Bounds on the magnetization curve of the spin-1/2 Heisenberg antiferromagnet on the anisotropic honeycomb lattice, J = (1, 1/2)

Spins 1/2 sit on the infinite anisotropic honeycomb lattice. Its 2D cell has two sites (A1, A2), and A2(−1,0) is A2 shifted by (−1,0) cells. Each cell's three bonds form two symmetry classes:
class 1, J₁ = 1: A1–A2, A1–A2(−1,0) (making chains)
class 2, J₂ = 1/2: A1–A2(0,−1) (making dimers)
H = Σ J Sᵢ·Sⱼ − h Σ Sᶻᵢ counts each bond once, with ħ = 1. Bound the ground-state energy per site e at every h ≥ 0, and the field h* at which all spins become polarized.

Decimal bounds and ranges are rounded outwards (lower ends down, upper ends up). Gaps and the trial energy's size come from the rounded bounds.

Let c₁, c₂ be the mean of ⟨S·S⟩ over each class, and m that of ⟨Sᶻ⟩. Then e = c₁ + (1/4)c₂ − hm. A piece with total spin T has Tᶻ ≤ T, so any rising line under its levels, plotted against T, is an operator inequality in Tᶻ. Averaged over the piece's symmetry copies, it holds for these means in any state. S₁, S₂, … are a piece's spins as listed, and a sum of spins shares its letter with its quantum number.

The bond A1–A2 has levels −3/4, 1/4 at T = 0, 1, so c₁ ≥ max[−3/4, 2m − 3/4].
The bond A1–A2(0,−1) likewise gives c₂ ≥ max[−3/4, 2m − 3/4].
(a) On the three-arm star {A1, A2, A2(−1,0), A2(0,−1)}, K = S₂+S₃+S₄ and T = S₁+K give S₁·K = (1/2)T(T+1) − (1/2)K(K+1) − 3/8. Its lowest level for each T is −3/4, −5/4, 3/4 at T = 0, 1, 2, and Tᶻ averages to 4m. So
  2c₁ + c₂ ≥ max[−5/4, 8m − 13/4].
(b) On the two-arm star {A1, A2, A2(−1,0)}, K = S₂+S₃ and T = S₁+K give S₁·K = (1/2)T(T+1) − (1/2)K(K+1) − 3/8. Its lowest level for each T is −1, 1/2 at T = 1/2, 3/2, and Tᶻ averages to 3m. So
  2c₁ ≥ max[−1, (9/2)m − 7/4].

Minimizing e under these, with c₁ ≤ 1/4, c₂ ≤ 1/4 and |m| ≤ 1/2, gives a broken line:
h | optimal c₁, c₂ | optimal m | e ≥
0 to 1 | −1/2, −1/4 | 1/8 | −9/16 − (1/8)h
1 to 5/2 | −5/12, −5/12 | 1/6 | −25/48 − (1/6)h
above 5/2 | 1/4, 1/4 | 1/2 | 5/16 − (1/2)h
As e is concave in h, and its slope is at least −1/2, only the corners need proof, each by a positive combination of the inequalities:
  h = 0: e = (1/4)(2c₁ + c₂) + (1/2)c₁ ≥ −5/16 − 1/4 = −9/16
  h = 1: e = (1/2)(c₁ − 2m) + (1/4)(2c₁ + c₂) ≥ −3/8 − 5/16 = −11/16
  h = 5/2: e = (c₁ − 2m) + (1/4)(c₂ − 2m) ≥ −3/4 − 3/16 = −15/16

Trial states give upper bounds. In the cone state the spins have azimuth 0° at A1, 180° at A2 in every cell, and one polar angle θ. So e ≤ −(5/16) sin²θ + (5/16) cos²θ − (1/2)h cos θ, which is least at cos θ = (2/5)h, up to 1.
State 1 has A1 down and the rest up: c₁ = −1/4, c₂ = −1/4 and m = 0, so e ≤ −5/16.
State 2 has all spins up: c₁ = 1/4, c₂ = 1/4 and m = 1/2, so e ≤ 5/16 − (1/2)h.

The pieces are added one at a time below. Gaps are relative to 0.312, the size of the trial energy at h = 0. The last column is what the inequalities allow once e is at most the trial energy, before that is rounded.
h | e ≥ from bonds | with (a) | with (b) | e ≤ | gap | m over its saturated value
0 | −0.938 | −0.688 | −0.563 | −0.312 (state 1) | 80% | ≤ 0.50
0.5 | −0.938 | −0.688 | −0.625 | −0.337 (cone) | 92% | ≤ 0.60
1 | −0.938 | −0.688 | −0.688 | −0.412 (cone) | 88% | ≤ 0.70
1.5 | −0.938 | −0.771 | −0.771 | −0.537 (cone) | 75% | ≤ 0.80
2 | −0.938 | −0.855 | −0.855 | −0.712 (cone) | 46% | 0.15 to 0.90

Above h = 5/2 the lower bound equals the polarized state's energy, so h* ≤ 5/2 = 2.5. The cone is lower than that state up to h = 5/2. So h* = 5/2 exactly.